Does a stack of six dielectric layers reflect at every angle up to 90°?

An infinite stack of period 1 has thicknesses d = 0.2, 0.05, 0.05, 0.5, 0.15 and 0.05 and permittivities ε = 2.5, 5, 16, 12.5, 2.5 and 2. Let ν be the period over the vacuum wavelength, and λ = (2πν)². Light that has angle θ in vacuum obeys −(p u′)′ = λ w u, with p = 1 and w = ε − sin²θ for TE waves, or p = 1/ε and w = 1 − sin²θ/ε for TM waves. The first gap runs from ν₁ to ν₂. Is any frequency in it for both polarizations and all θ ≤ 90°?

Bounds are rounded outwards (lower ones down, upper ones up). Percentages come from the printed numbers.

As θ grows w falls, so by min–max every edge rises, and only ν₂ at 0° and ν₁ at 90° matter. At 0° the two polarizations have the same bands, so start there with TE. The edges are the two lowest antiperiodic eigenvalues λⱼ = 1/xⱼ, and by Hadamard's theorem the period's transfer matrix has (2 + tr T)/4 = Π(1 − λxⱼ). A layer with r = d/p, m = wd and φ² = λrm multiplies (u, pu′) by [[cos φ, r sin φ/φ], [−λm sin φ/φ, cos φ]]. The running product T is a power series with exact rational coefficients, shown here cut short and rounded:

through layer | r | m | T₁₁ | T₁₂ | T₂₁ | T₂₂
1 | 0.2 | 0.5 | 1 − 0.05λ + 0.00041667λ² | 0.2 − 0.0033333λ | −0.5λ + 0.0083333λ² | 1 − 0.05λ + 0.00041667λ²
2 | 0.05 | 0.25 | 1 − 0.08125λ + 0.0012044λ² | 0.25 − 0.0071875λ | −0.75λ + 0.024479λ² | 1 − 0.10625λ + 0.0016732λ²
3 | 0.05 | 0.8 | 1 − 0.13875λ + 0.0043701λ² | 0.3 − 0.017833λ | −1.55λ + 0.10981λ² | 1 − 0.32625λ + 0.010948λ²
4 | 0.5 | 6.25 | 1 − 2.4763λ + 1.0866λ² | 0.8 − 0.910125λ | −7.8λ + 6.6541λ² | 1 − 3.7638λ + 2.0156λ²
5 | 0.15 | 0.375 | 1 − 3.6744λ + 2.1655λ² | 0.95 − 1.4986λ | −8.175λ + 7.8056λ² | 1 − 4.0919λ + 2.4657λ²
6 | 0.05 | 0.1 | 1 − 4.0856λ + 2.5653λ² | 1 − 1.7056λ | −8.275λ + 8.1935λ² | 1 − 4.1894λ + 2.6259λ²

The full, unrounded product has
(2 + tr T)/4 ≈ 1 − 2.06875 λ + 1.297796 λ² − 0.3180006 λ³ + 0.04148961 λ⁴ − 0.003363243 λ⁵ + …

The xⱼ are the Green's operator's eigenvalues, all positive, and Newton's identities give its traces sₙ = Σ xⱼⁿ:
s₁ = Σr Σm/4 = 1×8.275/4 = 2.06875
s₂ ≈ 2.06875 s₁ − 1.297796 × 2 ≈ 1.684135
s₃ ≈ 2.06875 s₂ − 1.297796 s₁ + 0.3180006 × 3 ≈ 1.753241
s₄ ≈ 2.06875 s₃ − 1.297796 s₂ + 0.3180006 s₁ − 0.04148961 × 4 ≈ 1.933259
s₅ ≈ 2.06875 s₄ − 1.297796 s₃ + 0.3180006 s₂ − 0.04148961 s₁ + 0.003363243 × 5 ≈ 2.190621

Since x₁ ≤ s₁, ν₁ ≥ 0.110 (Lyapunov, Krein). The ratio sₙ/sₙ₋₁ bounds x₁ from below, being a weighted mean of the xⱼ. Likewise the roots of (s₃ − xs₂)(s₅ − xs₄) = (s₄ − xs₃)² are Ritz values, and bound x₁ and x₂ from below. From these s₂ to s₅, x² − 1.64729x + 0.566965 ≈ 0, so x₁ ≥ 1.1574 and x₂ ≥ 0.489. Each leaves less of s₅ for the other: x₁⁵ + x₂⁵ ≤ s₅, with x₂ ≤ x₁, gives x₁ ≤ 1.1669 and x₂ ≤ 0.648. The exact traces confirm all four. Without rounding, in terms of ν = 1/(2π√x), and ending at other traces, against a true gap of about 0.065184 (uncertified, from the roots of 2 + tr T):

last trace | ν₁ | ν₂ | share of the gap proved
1 | ≥ 0.110 | ≥ 0.156 | none
2 | [0.139, 0.177] | ≥ 0.166 | none
3 | [0.144, 0.156] | ≥ 0.172 | 24.5%
4 | [0.1465, 0.1506] | [0.180, 0.351] | 45.1%
5 | [0.14734, 0.14794] | [0.197, 0.228] | 75.3%
6 | [0.147509, 0.147558] | [0.2094, 0.2147] | 94.9%
7 | [0.1475246, 0.1475281] | [0.21217, 0.21300] | 99.2%
8 | [0.1475257, 0.1475260] | [0.21262, 0.21276] | 99.9%
9 | [0.1475257, 0.1475259] | [0.212697, 0.212717] | 99.98%

For TM at 90°:

through layer | r | m | T₁₁ | T₁₂ | T₂₁ | T₂₂
1 | 0.5 | 0.12 | 1 − 0.03λ + 0.00015λ² | 0.5 − 0.005λ | −0.12λ + 0.0012λ² | 1 − 0.03λ + 0.00015λ²
2 | 0.25 | 0.04 | 1 − 0.065λ + 0.00065417λ² | 0.75 − 0.015417λ | −0.16λ + 0.0030667λ² | 1 − 0.055λ + 0.0005375λ²
3 | 0.8 | 0.046875 | 1 − 0.21175λ + 0.0051848λ² | 1.55 − 0.078479λ | −0.206875λ + 0.0094065λ² | 1 − 0.10891λ + 0.0025697λ²
4 | 6.25 | 0.46 | 1 − 2.9422λ + 1.3323λ² | 7.8 − 5.9821λ | −0.666875λ + 0.62461λ² | 1 − 2.2594λ + 0.88127λ²
5 | 0.375 | 0.09 | 1 − 3.2092λ + 1.6176λ² | 8.175 − 6.9631λ | −0.756875λ + 0.90117λ² | 1 − 2.9783λ + 1.4618λ²
6 | 0.1 | 0.025 | 1 − 3.2861λ + 1.7118λ² | 8.275 − 7.2712λ | −0.781875λ + 0.98236λ² | 1 − 3.1839λ + 1.6397λ²

The full, unrounded product has
(2 + tr T)/4 ≈ 1 − 1.6175039 λ + 0.83786803 λ² − 0.17118598 λ³ + 0.018647388 λ⁴ − 0.0012618425 λ⁵ + …

s₁ = Σr Σm/4 = 8.275×0.781875/4 = 1.61750390625
s₂ ≈ 1.6175039 s₁ − 0.83786803 × 2 ≈ 0.94058282
s₃ ≈ 1.6175039 s₂ − 0.83786803 s₁ + 0.17118598 × 3 ≈ 0.67969951
s₄ ≈ 1.6175039 s₃ − 0.83786803 s₂ + 0.17118598 s₁ − 0.018647388 × 4 ≈ 0.51363677
s₅ ≈ 1.6175039 s₄ − 0.83786803 s₃ + 0.17118598 s₂ − 0.018647388 s₁ + 0.0012618425 × 5 ≈ 0.39847257

From these s₂ to s₅, x² − 1.215431x + 0.3322311 ≈ 0, so x₁ ≥ 0.80029 and x₂ ≥ 0.415. Then x₁ ≤ 0.82672 and x₂ ≤ 0.588. The exact traces confirm all four. Without rounding, in terms of ν = 1/(2π√x), and ending at other traces, against a true gap of about 0.04627:

last trace | ν₁ | ν₂ | share of the gap proved
1 | ≥ 0.125 | ≥ 0.176 | none
2 | [0.161, 0.209] | ≥ 0.192 | none
3 | [0.169, 0.188] | ≥ 0.194 | 13.0%
4 | [0.1729, 0.1823] | [0.197, 0.444] | 31.8%
5 | [0.1750, 0.1780] | [0.207, 0.248] | 62.7%
6 | [0.17598, 0.17633] | [0.2185, 0.2255] | 91.1%
7 | [0.176105, 0.176136] | [0.2217, 0.2228] | 98.5%
8 | [0.1761164, 0.1761192] | [0.22230, 0.22245] | 99.8%
9 | [0.1761174, 0.1761177] | [0.222376, 0.222397] | 99.97%

So ν₁ at 90° lies in [0.1761174, 0.1761177] for TM, and nine traces likewise put it in [0.15435, 0.15436] for TE, against [0.212697, 0.212717] for ν₂ at 0°. Hence 0.1761177 < ν < 0.212697 is in the gap throughout, which is 56% of the gap proved at 0°.